²⁰N in the p1/2–s1/2–d5/2 shell model with a Gaussian force, spin 4

²⁰N is modelled as one proton and seven neutrons outside an inert ¹²C core, in the finite basis of the orbits 0p1/2, 1s1/2 and 0d5/2 at ε = 0, 3.1 and 3.9 MeV. They interact only through the force v exp(−r₁₂²/b²), for oscillator orbitals of length b, with v = −36, −24, 0 and 0 MeV in triplet-even, singlet-even, triplet-odd and singlet-odd states. Bound E, the lowest of the 29 levels with spin I = 4 and either parity.

Bounds are rounded outwards (lower ones down, upper ones up). Gaps come from the printed numbers, and each set of other percentages is rounded to sum to 100%, counting any unlisted rest.

Diagonal elements of the interaction V, in MeV:
p1/2–p1/2, J = 0, 1: −1.37, −3.08
p1/2–s1/2, J = 0, 1: −3.46, −2.31 (T = 0) and 0, −0.77 (T = 1)
p1/2–d5/2, J = 2, 3: −3.03, −2.57 (T = 0) and −0.07, −1.20 (T = 1)
s1/2–s1/2, J = 0, 1: −1.95, −2.93
s1/2–d5/2, J = 2, 3: −1.11, −2.78 (T = 0) and −1.11, 0 (T = 1)
d5/2–d5/2, J = 0…5: −1.98, −1.74, −0.71, −1.44, −0.38, −2.82
Between J = 0 pairs in p1/2, s1/2, d5/2, V ≈ [−1.37, −0.31, −1.28; −0.31, −1.95, −0.64; −1.28, −0.64, −1.98].

Average over all determinants of protons (p1/2)¹, neutrons (p1/2)² (s1/2)² (d5/2)³. Pair counts times means of the unrounded V, isospin 0 then 1, are 1.5·(−3.0792) + 1.5·(−1.3685) for p1/2–p1/2, 1·(−2.5981) + 5·(−0.5774) for p1/2–s1/2, 1.5·(−2.7585) + 7.5·(−0.7270) for p1/2–d5/2, 1·(−1.9530) for s1/2–s1/2, 6·(−0.4633) for s1/2–d5/2 and 3·(−0.5953) for d5/2–d5/2. With Σε = 17.9, this centroid, taken without regard to spin, is −10.37.

H is the sum over 28 pairs of V + (ε₁ + ε₂)/7, whose lowest eigenvalues, with their (J, T), are at least −3.610 (1⁺, 0), −3.022 (0⁻, 0), −2.693 (0⁺, 1) and −2.471 (2⁻, 0). So E ≥ 28·(−3.610) ≥ −101.08. By Yang's bound one pair state holds at most 8·14/(2·20) = 14/5 pairs, so filling the multiplets gives E ≥ (42/5)·(−3.610) + (14/5)·(−3.022) + (42/5)·(−2.693) + (42/5)·(−2.471) ≥ −82.17.

Minimizing ⟨H⟩ over two-body density matrices that obey necessary conditions gives a lower bound. Coupled to good angular momentum, the matrix has 30 entries, with ⟨I²⟩ = 20 (which fixes the spin only on average) and ⟨T²⟩ ≥ 12. D, Q and G require ⟨O†O⟩ ≥ 0 for O = aa, a†a† and a†a, and T1 and T2 require ⟨O†O + OO†⟩ ≥ 0 for a†a†a† and a†a†a, in blocks labelled by the rank, parity and isospin of O. Where a row's optimum clearly violates a block not yet imposed, one is named. The last row gives up isospin averaging, to fix exactly Z = 1 valence proton.
conditions | blocks, largest size | E ≥ | gap | violated eigenvalue | time
D | 16, 3 | −57.19 | 1200% | G(1⁺, 0): −6.1 | 20 ms
DQ | 32, 3 | −46.25 | 922% | G(1⁺, 0): −3.0 | 40 ms
DG | 36, 3 | −13.97 | 103% | Q(1⁻, 0): −0.077 | 40 ms
DQG | 52, 3 | −13.94 | 102% | T2(1/2⁺, 1/2): −0.19 | 50 ms
+T1 | 75, 8 | −13.48 | 90% | T2(1/2⁺, 1/2): −0.094 | 0.1 s
+T2 | 102, 24 | −12.71 | 71% | – | 0.2 s
+sharp Z | 110, 48 | −11.09 | 30% | – | 2 s
From above, diagonalization in the better parity sector (27 states, 30 ms) gives −9.92. So −11.09 ≤ E ≤ −9.92 MeV, with the lower bound from the +sharp Z row, whose own certificate isn't printed. Gaps to that upper bound are shares of 3.94 MeV, the depth of V's lowest eigenvalue.

In the trial state, the DQG certificate's squares make up its gap of 4.02 MeV (G 88%, D 11%, Q 1%). Of its 20 G blocks, these matter most. Listed, from unrounded values, are the lowest eigenvalue at the DQ optimum, the MeV lost if the block is dropped, its squares' value in the trial state, and the main transitions in its leading square.
block | eigenvalue | loss | value | transitions
(1⁺, 0) | −3.00 | 5.1 | 1.43 | 70% p1/2→p1/2, 22% d5/2→d5/2, 8% s1/2→s1/2
(2⁻, 0) | −1.18 | 3.0 | 0.09 | 99% d5/2→p1/2
(3⁺, 0) | −1.10 | 2.3 | 0.89 | 54% d5/2→s1/2, 35% d5/2→d5/2, 11% s1/2→d5/2
(3⁻, 0) | −0.95 | 1.3 | 0.59 | 81% d5/2→p1/2, 19% p1/2→d5/2
(0⁻, 0) | −2.58 | 0.83 | 0.03 | 97% s1/2→p1/2
(1⁻, 0) | −2.58 | 0.74 | 0.19 | 86% s1/2→p1/2, 14% p1/2→s1/2
(0⁺, 1) | 0.12 | 0.15 | 0.33 | 94% p1/2→p1/2, 4% s1/2→s1/2

The orbits' occupations (uncertified), and the number of pairs in the fullest J = 0 isotriplet:
optimum | p1/2 | s1/2 | d5/2 | pairs
DQ | 2.00 | 2.00 | 4.00 | 16.35
DQG | 2.81 | 1.64 | 3.55 | 2.23
+T1 | 2.89 | 1.73 | 3.38 | 2.14
+T2 | 2.98 | 1.85 | 3.16 | 1.97
diagonalization | 2.99 | 1.02 | 3.98 | 1.50

The lowest level of each of these spins, with the same H, has these two lower bounds and upper bound:
I | DQG | +T2, proton number fixed exactly | E ≤
0 | −14.92 | −11.87 | −10.69
1 | −14.84 | −12.32 | −10.86
2 | −14.66 | −12.09 | −11.28
3 | −14.35 | −11.69 | −11.51
4 | −13.94 | −11.09 | −9.92
5 | −13.34 | −10.26 | −10.23
6 | −12.50 | −7.42 | −4.11
These figures can't order I = 0, 1 or 2 against I = 3. Above the I = 3 level, I = 5 lies at 1.25 to 1.46, I = 4 lies at 0.42 to 1.77 and I = 6 lies at 4.09 to 7.58 MeV. A mixture of the I = 3 and 5 trial states has the same ⟨I²⟩ as I = 4 and an energy of at most −10.94, so no further positivity condition could lift that spin's bound above that energy.